Anisotropic three-photon Rabi model with a Stark term and a Kerr term: which of two sectors lies lower

A doublet (σz = ±1, σ₊ = σ₋† = |↑⟩⟨↓|) couples to an untruncated oscillator a. In units of a's quantum,
H = a†a + 2.5σz + 0.1σz a†a + 0.1a†²a² + 0.1(a³σ₊ + a†³σ₋) + 0.02(a†³σ₊ + a³σ₋).
E₁ is the lowest energy among the states that H connects to |0,↑⟩ (no quanta), and E₂ the same for |1,↑⟩. Enclose E₂ − E₁.

Bounds are rounded outwards (lower ones down, upper ones up), and pivots are rounded down. Gaps come from the printed numbers.

First sector. a³σ₋ annihilates |0,↑⟩, and a†³σ₋ and a†³σ₊ alternately generate |0,↑⟩, |3,↓⟩, |6,↑⟩, |9,↓⟩, |12,↑⟩, …. In this chain d(n) = ⟨n|H|n⟩ and β(n) = ⟨n−1|H|n⟩², counting sites from 0.
|6j,↑⟩: d(2j) = 6j + 2.5 + 0.1(6j) + 0.1(6j)(6j−1) = 3.6j² + 6j + 2.5, β(2j) = 0.0004(6j)(6j−1)(6j−2).
|6j+3,↓⟩: d(2j+1) = (6j+3) − 2.5 − 0.1(6j+3) + 0.1(6j+3)(6j+2) = 3.6j² + 8.4j + 0.8, β(2j+1) = 0.01(6j+3)(6j+2)(6j+1).
Thus d = 2.5, 0.8, 12.1, 12.8, 28.9, 32, 52.9, 58.4, … and β = 0, 0.06, 0.048, 5.04, 0.528, 27.3, 1.9584, 79.8, ….

Second sector. a³σ₋ annihilates |1,↑⟩, and a†³σ₋ and a†³σ₊ alternately generate |1,↑⟩, |4,↓⟩, |7,↑⟩, |10,↓⟩, |13,↑⟩, ….
|6j+1,↑⟩: d(2j) = (6j+1) + 2.5 + 0.1(6j+1) + 0.1(6j+1)(6j) = 3.6j² + 7.2j + 3.6, β(2j) = 0.0004(6j+1)(6j)(6j−1).
|6j+4,↓⟩: d(2j+1) = (6j+4) − 2.5 − 0.1(6j+4) + 0.1(6j+4)(6j+3) = 3.6j² + 9.6j + 2.3, β(2j+1) = 0.01(6j+4)(6j+3)(6j+2).
Thus d = 3.6, 2.3, 14.4, 15.5, 32.4, 35.9, 57.6, 63.5, … and β = 0, 0.24, 0.084, 7.2, 0.6864, 33.6, 2.3256, 92.4, ….

In the first sector, ψ = (7, −50, 1) has Σψ² = 2550 and Σdψ² = 122.5 + 2000 + 12.1 = 2134.6, and the links subtract 2(350√0.06 + 50√0.048) ≥ 193.3, so ⟨H⟩ ≤ (2134.6 − 193.3)/2550 ≤ 0.762. For any weight q > 0, a link can lower the energy by at most qψ(n)² + (β/q)ψ(n−1)², by a completed square. So H ≥ diag R, with R(n) = d(n) − q(n) − β(n+1)/q(n+1) and q(0) = 0. In the second sector, q(2j) = 0.1(6j+1)(6j) and q(2j+1) = 0.1(6j+4)(6j+3) give
R(2j) = 3.6j² + 7.2j + 3.6 − 0.1(6j+1)(6j) − 0.1(6j+2) = 6j + 3.4,
R(2j+1) = 3.6j² + 9.6j + 2.3 − 0.1(6j+4)(6j+3) − 0.004(6j+5) = 5.376j + 1.08.
Beyond site 3, R(n) ≥ R(5) = 11.832 ≥ x = 2.128, so there the pivots of H − x, eliminated inwards by p(n) = d(n) − x − β(n+1)/p(n+1), are at least q(n). From q(4) = 15.6, rounding down:
p(3): 13.372 − 0.6864/15.6 → 13.328
p(2): 12.272 − 7.2/13.328 → 11.731
p(1): 0.172 − 0.084/11.731 → 0.164
p(0): 1.472 − 0.24/0.164 → 0.008
All are positive, so E₂ ≥ 2.128 > 0.762 ≥ E₁.

Conversely, for E₂, ψ = (17, −50, 1) has Σψ² = 2790 and Σdψ² = 1040.4 + 5750 + 14.4 = 6804.8, and the links subtract 2(850√0.24 + 50√0.084) ≥ 861.8, so ⟨H⟩ ≤ (6804.8 − 861.8)/2790 ≤ 2.131. For E₁, q(2j) = 0.1(6j)(6j−1) and q(2j+1) = 0.1(6j+3)(6j+2) give
R(2j) = 3.6j² + 6j + 2.5 − 0.1(6j)(6j−1) − 0.1(6j+1) = 6j + 2.4,
R(2j+1) = 3.6j² + 8.4j + 0.8 − 0.1(6j+3)(6j+2) − 0.004(6j+4) = 5.376j + 0.184.
Beyond site 3, R(n) ≥ R(5) = 10.936 ≥ x = 0.76, and from q(4) = 13.2:
p(3): 12.04 − 0.528/13.2 → 12
p(2): 11.34 − 5.04/12 → 10.92
p(1): 0.04 − 0.048/10.92 → 0.035
p(0): 1.74 − 0.06/0.035 → 0.025
Hence 1.366 ≤ E₂ − E₁ ≤ 2.131 − 0.76 = 1.371.

With more digits, and the two gaps' sum relative to the splitting of about 1.37:
last site kept | E₁ | E₂ | both gaps/splitting | decided | time
1 | [0.749, 0.766] | [2.118, 2.137] | 0.026 | yes | 9 ms
2 | [0.76098, 0.76126] | [2.12947, 2.12990] | 5.2e-4 | yes | 8 ms
3 | [0.76109937, 0.76109993] | [2.12961624, 2.12961722] | 1.1e-6 | yes | 7 ms
So 1.3685163 ≤ E₂ − E₁ ≤ 1.3685179 from the last row, against 1.5 without the coupling. The last row's upper states have ⟨a†a⟩ ≈ 2.94 and ⟨σz⟩ ≈ −0.960, against ⟨a†a⟩ ≈ 3.70 and ⟨σz⟩ ≈ −0.799 (uncertified).

With the couplings scaled by λ:
λ | E₂ − E₁
0.25 | [1.49, 1.50]
0.5 | [1.46, 1.47]
0.75 | [1.42, 1.43]
1 | [1.36, 1.37]
1.25 | [1.30, 1.31]
1.5 | [1.24, 1.25]
2 | [1.09, 1.10]